Rydberg blockade on a 23-site patch of the square lattice, at detuning Δ = 2

23 atoms sit on a square grid of spacing 1 (dots are empty):
  .  .  .  .  1
  .  .  2  3  4
  5  6  7  8  9
 10 11 12 13 14
 15 16 17 18 19
  .  . 20 21 22
  .  .  .  . 23
A radius of 2.1 blockades 86 pairs. No such pair may be doubly excited. In units of half the Rabi frequency, H = −Σ σˣᵢ − Δk on the allowed configurations, where k counts excited atoms and Δ = 2. Bound the lowest energy E₀.

Bounds, including those on Hψ/ψ, ⟨k⟩ and the cliques' levels, are rounded outwards (lower ones down, upper ones up). Widths come from the printed bounds.

Keeping the blockade only inside the cliques {1,3,4,9}, {2,6,7,8}, {5,10,11,15}, {12,16,17,18,20}, {13,14}, {19,21,22,23} enlarges the space, which can only lower the energy. Each clique is then a superatom whose drive grows as √size, with lowest level −(2 + √(4 + 4×5))/2 > −3.45, −(2 + √(4 + 4×4))/2 > −3.237 and −(2 + √(4 + 4×2))/2 > −2.733, so E₀ ≥ −3.45 − 4×3.237 − 2.733 = −19.131.

Off-diagonal elements are ≤ 0, so E₀ ≥ min Hψ/ψ for any ψ > 0 (Barta). The N(k) configurations with k excitations leave at most F(k) atoms free to be excited. Take ψ = 0.84ᵏ. Then Hψ/ψ (last column) is lowest for an excited set that leaves the most free:
k | N | such a set | its free atoms | F | −k/0.84 − 2k − 0.84F ≥
0 | 1 | {} | {1…23} | 23 | −19.32
1 | 23 | {1} | {2,5,6,7,8,10…23} | 19 | −19.16
2 | 167 | {1,23} | {2,5,6,7,8,10…18,20} | 15 | −18.99
3 | 471 | {1,2,5} | {13,14,16…23} | 10 | −17.98
4 | 494 | {1,2,14,23} | {5,10,11,15,16,17,20} | 7 | −18.65
5 | 176 | {1,2,14,20,23} | {5,10,11,15} | 4 | −19.32
6 | 19 | {1,2,5,13,16,22} | {} | 0 | −19.15
So this ψ gives E₀ ≥ −19.32. From above, ψ = 1.7ᵏ weights the rows by N×2.89ᵏ ≈ 1, 66.5, 1395, 11,369, 34,460, 35,481, 11,070. The unrounded weights give ⟨k⟩ ≥ 4.46097, so E₀ ≤ −(2 + 2/1.7)⟨k⟩ ≤ −14.17.

Now let ψ be any function of k. Barta gives E₀ ≥ −18.86 if every ratio r(k) = ψ(k+1)/ψ(k) has F(k)r(k) ≤ 18.86 − 2k − k/r(k−1). Rounding each down:
  r(0) = 18.86/23 → 0.82
  r(1) = (18.86 − 2 − 1/0.82)/19 → 0.8231
  r(2) = (18.86 − 4 − 2/0.8231)/15 → 0.8286
  r(3) = (18.86 − 6 − 3/0.8286)/10 → 0.9239
  r(4) = (18.86 − 8 − 4/0.9239)/7 → 0.9329
  r(5) = (18.86 − 10 − 5/0.9329)/4 → 0.875
and finally 18.86 − 12 − 6/0.875 ≈ 0.0029 ≥ 0. This is a tridiagonal eigenproblem with squared off-diagonals (k+1)F(k) = 23, 38, 45, 40, 35, 24. Rayleigh's upper bound replaces F(k) by its mean (k+1)N(k+1)/N(k), giving 23, 2²×167/23 ≈ 29.0, 3²×471/167 ≈ 25.4, 4²×494/471 ≈ 16.8, 5²×176/494 ≈ 8.91, 6²×19/176 ≈ 3.89.

Or each excited atom brings its own factor:
atoms | neighbours | factor | true occupation ≈
1, 23 | 1: {3,4,9} | 1.32 | 0.81
5, 15 | 5: {6,7,10,11,15} | 0.95 | 0.25
2, 20 | 2: {3,4,6,7,8,12} | 1.18 | 0.65
4, 22 | 4: {1,2,3,8,9,14} | 0.71 | 0.01
10 | 10: {5,6,11,12,15,16} | 0.83 | 0.17
3, 21 | 3: {1,2,4,7,8,9,13} | 0.64 | 0.01
6, 16 | 6: {2,5,7,8,10,11,12,16} | 0.94 | 0.07
9, 19 | 9: {1,3,4,7,8,13,14,19} | 0.43 | 0.005
14 | 14: {4,8,9,12,13,18,19,22} | 1.2 | 0.57
11 | 11: {5,6,7,10,12,13,15,16,17} | 0.58 | 0.05
7, 17 | 7: {2,3,5,6,8,9,11,12,13,17} | 0.58 | 0.06
8, 18 | 8: {2,3,4,6,7,9,12,13,14,18} | 0.41 | 0.01
13 | 13: {3,7,8,9,11,12,14,17,18,19,21} | 1 | 0.18
12 | 12: {2,6,7,8,10,11,13,14,16,17,18,20} | 0.19 | 0.0004
Of the 1351 configurations, none is worse than the first of these three:
  {3,5,12,19} excited, none free: −8 − 1/0.64 − 1/0.95 − 1/0.19 − 1/0.43 ≥ −18.204
  {1,2,5,13,16,22} excited, none free: −12 − 1/1.32 − 1/1.18 − 1/0.95 − 1/1 − 1/0.94 − 1/0.71 ≥ −18.130
  {1,2,10,14,17,23} excited, none free: −12 − 2/1.32 − 1/1.18 − 1/0.83 − 1/1.2 − 1/0.58 ≥ −18.125
So E₀ ≥ −18.204, against −19.32 with one factor.

Barta's and Rayleigh's bounds, each optimized separately, with parameters counted after symmetry and widths relative to the 3.893 that driving provably gains below −12:
  ψ(k), from the two tridiagonal eigenvalues (6 parameters): [−18.8592, −14.4227], 114%
  a factor per excited atom (14 parameters): [−18.1215, −15.8094], 59%
  × a function of k (19 parameters): [−17.0974, −15.8165], 33%
  × a factor per free atom (32 parameters, 0.3 s): [−16.2758, −15.8793], 10%
  × pair factors at distance 2 in the blockade graph (84 parameters, 2 s): [−16.1321, −15.8847], 6.4%
  eigenvector (all 1351 configurations): [−15.8931, −15.8930]

Elsewhere ψ(k) gives [−4.76, −4.21] at Δ = −4, [−11.39, −8.70] at Δ = 0 and [−121.19, −120.19] at Δ = 20. For large Δ the ends approach −6Δ − 24/Δ and −6Δ − 3.89/Δ.